Effective mass along ∇x from the ground state's density, in an orthorhombic lattice with space group Pnc2

In the infinite continuum, H = −∇² + (∇²√ρ)/√ρ has ground state √ρ, where

ρ = 1 + 0.3 C₁ + 0.5 C₂ − 0.25 C₃ + 0.5 C₄
C₁ = cos x
C₂ = sin x sin y
C₃ = cos y cos z
C₄ = cos x cos y sin z

The coordinates are the phases of the reciprocal basis vectors, in which ∇² = ∂x² + 1.5∂y² + 2∂z². For small k along ∇x the lowest band is φ|k|². Bound φ = m/m*, which is also a mean-field condensate's superfluid fraction at this density.

Bounds are rounded outwards (lower ones down, upper ones up). Percentages come from the printed numbers.

For periodic u, the state √ρ exp(iκ(x + u)) has energy κ²J, where J = ⟨ρ|∇(x + u)|²⟩ is a mean over the cell. The best u is exact to order κ², so φ = min J. Subdividing the cell proves 0.14 ≤ ρ ≤ 1.86, so φ ≥ 0.14. By Cauchy–Schwarz, any conserved current also gives a lower bound. A uniform one gives φ ≥ 1/⟨1/ρ⟩ ≥ 0.80, and straight streamlines (Leggett) the mean of each line's harmonic mean, φ ≥ 0.83. At fixed x, ρ averages to 1 + 0.3 cos x, so the best u(x) gives the harmonic mean of that, φ ≤ 0.954.

Any u has a residual r = ∇·ρ∇(x + u), and correcting it would lower J by exactly ⟨r (−∇·ρ∇)⁻¹ r⟩. Replacing ρ there by its extremes puts the minimum between J − R/0.14 and J − R/1.86, where R = ⟨r (−∇²)⁻¹ r⟩. These 16 waves are needed, with −∇²f = tf:

wave | t | mean square
f₁ = sin x | 1 | 1/2
f₂ = cos x sin y | 2.5 | 1/4
f₃ = sin x cos y sin z | 4.5 | 1/8
f₄ = sin y | 1.5 | 1/2
f₅ = sin 2x | 4 | 1/2
f₆ = sin x cos y cos z | 4.5 | 1/8
f₇ = cos 2x sin y | 5.5 | 1/4
f₈ = sin 2x cos y sin z | 7.5 | 1/8
f₉ = sin 2y sin z | 8 | 1/4
f₁₀ = cos x sin 2y cos z | 9 | 1/8
f₁₁ = sin x sin 2z | 9 | 1/4
f₁₂ = sin 2x cos 2y | 10 | 1/4
f₁₃ = cos 2x sin 2y sin z | 12 | 1/8
f₁₄ = sin 2x cos 2z | 12 | 1/4
f₁₅ = sin x cos 2y sin 2z | 15 | 1/8
f₁₆ = sin 2x cos 2y cos 2z | 18 | 1/8

∇x·∇C₁ = −f₁, ∇x·∇C₂ = f₂, ∇x·∇C₃ = 0 and ∇x·∇C₄ = −f₃. So u = 0 has r = −0.3 f₁ + 0.5 f₂ − 0.5 f₃ and R = 0.3²×(1/2)/1 + 0.5²×(1/4)/2.5 + 0.5²×(1/8)/4.5 ≈ 0.07694, giving 0.450 ≤ φ ≤ 0.959, which gains nothing from below. Next vary u in f₁, f₂ and f₃.

−∇·(C₁∇f₁) = f₅
−∇·(C₂∇f₁) = −f₇
−∇·(C₃∇f₁) = f₆
−∇·(C₄∇f₁) = f₈
−∇·(C₁∇f₂) = (3/4) f₄ + (7/4) f₇
−∇·(C₂∇f₂) = (1/2) f₅ − (5/4) f₁₂
−∇·(C₃∇f₂) = 2 f₁₀
−∇·(C₄∇f₂) = (3/4) f₉ + (5/4) f₁₃
−∇·(C₁∇f₃) = (11/4) f₈
−∇·(C₂∇f₃) = (5/4) f₉ − (7/4) f₁₃
−∇·(C₃∇f₃) = (5/4) f₁₁ + 2 f₁₅
−∇·(C₄∇f₃) = (1/4) f₅ + (5/8) f₁₂ − (3/4) f₁₄ − (9/8) f₁₆

With coefficients c₁, c₂ and c₃, J = 1 + 0.3 c₁ − 0.25 c₂ + 0.125 c₃ + 0.5 c₁² + 0.625 c₂² + 0.5625 c₃². Near its minimum, u = −0.3 f₁ + 0.2 f₂ − 0.11 f₃ has J ≈ 0.9231 and
r = −0.005 f₃ − 0.045 f₄ + 0.05375 f₅ − 0.075 f₆ − 0.255 f₇ + 0.24075 f₈ − 0.00625 f₉ + 0.1 f₁₀ − 0.034375 f₁₁ + 0.159375 f₁₂ − 0.22125 f₁₃ − 0.04125 f₁₄ − 0.055 f₁₅ − 0.061875 f₁₆.
Then R ≈ 0.00652 (its largest parts being 45% from f₇, 15% from f₈ and 10% from f₄), so 0.876 ≤ φ ≤ 0.920. The best u has the symmetry of ∇x·∇ρ, and all such waves up to a cutoff give:

symmetrized waves in u | J ≤ | φ ≥ | φ ≤ | width/(1 − φ) | time
6 with t ≤ 4.5 | 0.922 | 0.881 | 0.919 | 44% | 1 ms
17 with t ≤ 9 | 0.918 | 0.903 | 0.917 | 16% | 2 ms
39 with t ≤ 16.5 | 0.9153 | 0.9120 | 0.9151 | 3.6% | 2 ms
86 with t ≤ 27 | 0.91475 | 0.91405 | 0.91470 | 0.76% | 3 ms
195 with t ≤ 46.5 | 0.91462 | 0.91450 | 0.91461 | 0.13% | 5 ms
432 with t ≤ 80.5 | 0.914591 | 0.914579 | 0.914591 | 0.014% | 37 ms

So 1.093384 ≤ m*/m ≤ 1.093400. Second order in ρ − 1 gives 1 − 0.07694, which is provably too high, by about 9.9% of 1 − φ. Along ∇y, φ lies in [0.9395, 0.9397], so that direction is lighter. Along ∇z, φ lies in [0.9742, 0.9743], so that direction is lighter.

Changing the modulation gives:

ρ | second order | certified φ
1 + 0.15 C₁ + 0.25 C₂ − 0.125 C₃ + 0.25 C₄ | 0.9808 | [0.9803, 0.9804]
1 + 0.5 C₂ − 0.25 C₃ + 0.5 C₄ | 0.9681 | [0.9662, 0.9663]
1 + 0.3 C₁ − 0.25 C₃ + 0.5 C₄ | 0.9481 | [0.9448, 0.9449]
1 + 0.3 C₁ + 0.5 C₂ + 0.5 C₄ | 0.9231 | [0.9153, 0.9154]
1 + 0.3 C₁ + 0.5 C₂ − 0.25 C₃ | 0.9300 | [0.9247, 0.9248]